A moment hierarchy for spins 1/2 on a 24-site fragment of the square lattice

All 24 sites have spin s = 1/2. H = Σ J Sᵢ·Sⱼ over 33 bonds:
J = 1 on the path 5–6–…–9, the path 16–17–…–20, 1–2, 1–5, 2–6, 3–4, 3–8, 4–9, 6–10, 7–11, 8–12, 10–11, 10–13, 11–12, 11–14, 12–15, 13–14, 13–17, 14–15, 14–18, 15–19, 16–21, 17–22, 19–23, 20–24, 21–22, 23–24
It has 1.7×10⁷ states and 64 site symmetries. Enclose its ground-state energy E₀.

Bounds are rounded outwards (lower ones down, upper ones up). Gaps and percentages come from the printed bounds.

Luttinger–Tisza. As a matrix, J + diag(μ) ⪰ 0 for μ = 2 on {1…5,9,16,20…24}, 4 on {6,8,11,14,17,19} and 3 on {7,10,12,13,15,18}. Then H + ½Σ μSᵢ² is a sum of squares, and E₀ ≥ −½Σ μ s(s+1) = −½(12×2×0.75 + 6×4×0.75 + 6×3×0.75) ≥ −24.750. With s² instead, unentangled states have ⟨H⟩ ≥ −8.250.

Or split H into solvable pieces and their symmetry images, and add up the minima. S(A) sums the spins on the sites A:
  S₆·S(2,5,7,10) ≥ −(1/2)×(2 + 1) = −1.5; likewise S₈·S(3,7,9,12), S₁₇·S(13,16,18,22) and S₁₉·S(15,18,20,23)
  0.5 S₁₁·S(7,10,12) ≥ −0.5×(1/2)×(3/2 + 1) = −0.625; likewise S₁₄·S(13,15,18)
  S₁·S(2,5) ≥ −(1/2)×(1 + 1) = −1; likewise S₄·S(3,9), S₂₁·S(16,22) and S₂₄·S(20,23)
  0.5 S₁₀·S(11,13) ≥ −0.5×(1/2)×(1 + 1) = −0.5; likewise S₁₂·S(11,15), S₁₃·S(10,14) and S₁₅·S(12,14)
  0.5 S₁₁·S(7,14) ≥ −0.5×(1/2)×(1 + 1) = −0.5; likewise S₁₄·S(11,18)
Pairs in several pieces get their full J: 2×0.5 = 1 on 7–11, 10–11, 10–13, 11–14 (and pairs equivalent by symmetry). So E₀ ≥ −4×1.5 − 2×0.625 − 4×1 − 4×0.5 − 2×0.5 = −14.25. Luttinger–Tisza's optimum would make S₆·S(2,5,7,10) ≈ −3.0, below its minimum.

Singlets on 1–5, 2–6, 3–8, 4–9, 7–11, 10–13, 12–15, 14–18, 16–21, 17–22, 19–23, 20–24 give E₀ ≤ −12×0.75 = −9.

Matrix-product states of spin 0 keeping 10, 30 and 100 multiplets (1 s) certify E₀ ≤ −12.877, −12.880 and −12.880. From below, minimize ⟨H⟩ over moments that obey ⟨O†O⟩ ≥ 0 for O in a growing span of operators, and two commutator conditions that any ground state meets. Quadratics are Sᵢ·Sⱼ, Sᵢ×Sⱼ and the symmetric traceless tensors SᵢᵃSⱼᵇ. Gaps are relative to the best trial energy, −12.880:
  the identity and the 24 spins, which is Luttinger–Tisza with the best μ (57 moments, <0.1 s): E₀ ≥ −24.750, gap 92%
  + quadratics on the 33 bonds (269 moments, 0.1 s): E₀ ≥ −13.266, gap 3.0%
  + quadratics on 79 pairs within distance 2 (1112 moments, 1 s): E₀ ≥ −13.089, gap 1.6%
  + quadratics on all 276 pairs (4140 moments, 41 s): E₀ ≥ −12.994, gap 0.89%
  + ⟨[H, Sᵢ·Sⱼ×Sₖ]⟩ = 0 (4140 moments, 44 s): E₀ ≥ −12.964, gap 0.65%
  + ⟨[O†, [H, O]]⟩ ≥ 0 (4140 moments, 110 s): E₀ ≥ −12.941, gap 0.47%
So −0.5393 ≤ E₀/24 ≤ −0.5366. Entanglement gains at least −8.25 + 12.88 = 4.63, and the enclosure's width, 0.061, is 1.3% of that.

The quadratics gain 11.756 in reaching −12.994. That bound falls to −13.062 (under 1% of the gain lost) without Sᵢ·Sⱼ, falls to −13.030 (under 1% of the gain lost) without Sᵢ×Sⱼ and falls to −13.002 (under 1% of the gain lost) without the tensors.

Uncertified mean ⟨Sᵢ·Sⱼ⟩ in the last relaxation (trial state in brackets), for 44 of the 276 pairs:
  distance 1: −0.495 (−0.495) on 8 pairs like 1–2, −0.405 (−0.406) on 8 pairs like 2–6, −0.300 (−0.295) on 4 pairs like 6–7, −0.272 (−0.270) on 4 pairs like 6–10, −0.409 (−0.403) on 2 pairs like 7–11, −0.345 (−0.341) on 4 pairs like 10–11, −0.477 (−0.471) on 2 pairs like 10–13
  distance 2: 0.221 (0.221) on 4 pairs like 1–6
  distance 3: −0.123 (−0.123) on 4 pairs like 1–7
  distance 4: 0.064 (0.065) on 4 pairs like 1–8
The pieces' gap of 11% arises as the trial state's unrounded correlations give S₆·S(2,5,7,10) ≈ −1.38 against −1.5, 0.5 S₁₁·S(7,10,12) ≈ −0.54 against −0.625, S₁·S(2,5) ≈ −0.99 against −1, 0.5 S₁₀·S(11,13) ≈ −0.41 against −0.5 and 0.5 S₁₁·S(7,14) ≈ −0.35 against −0.5.

With ⟨H⟩ at most the trial energy, quadratics and commutators certify that in any ground state ⟨Sᵢ·Sⱼ⟩, averaged over the 4 pairs like 6–10, is in [−0.314, −0.224], out of [−0.75, 0.25]. Likewise S(S+1) ≤ 1.4, so the total spin is 0. As no loop is frustrated, Lieb–Mattis agrees.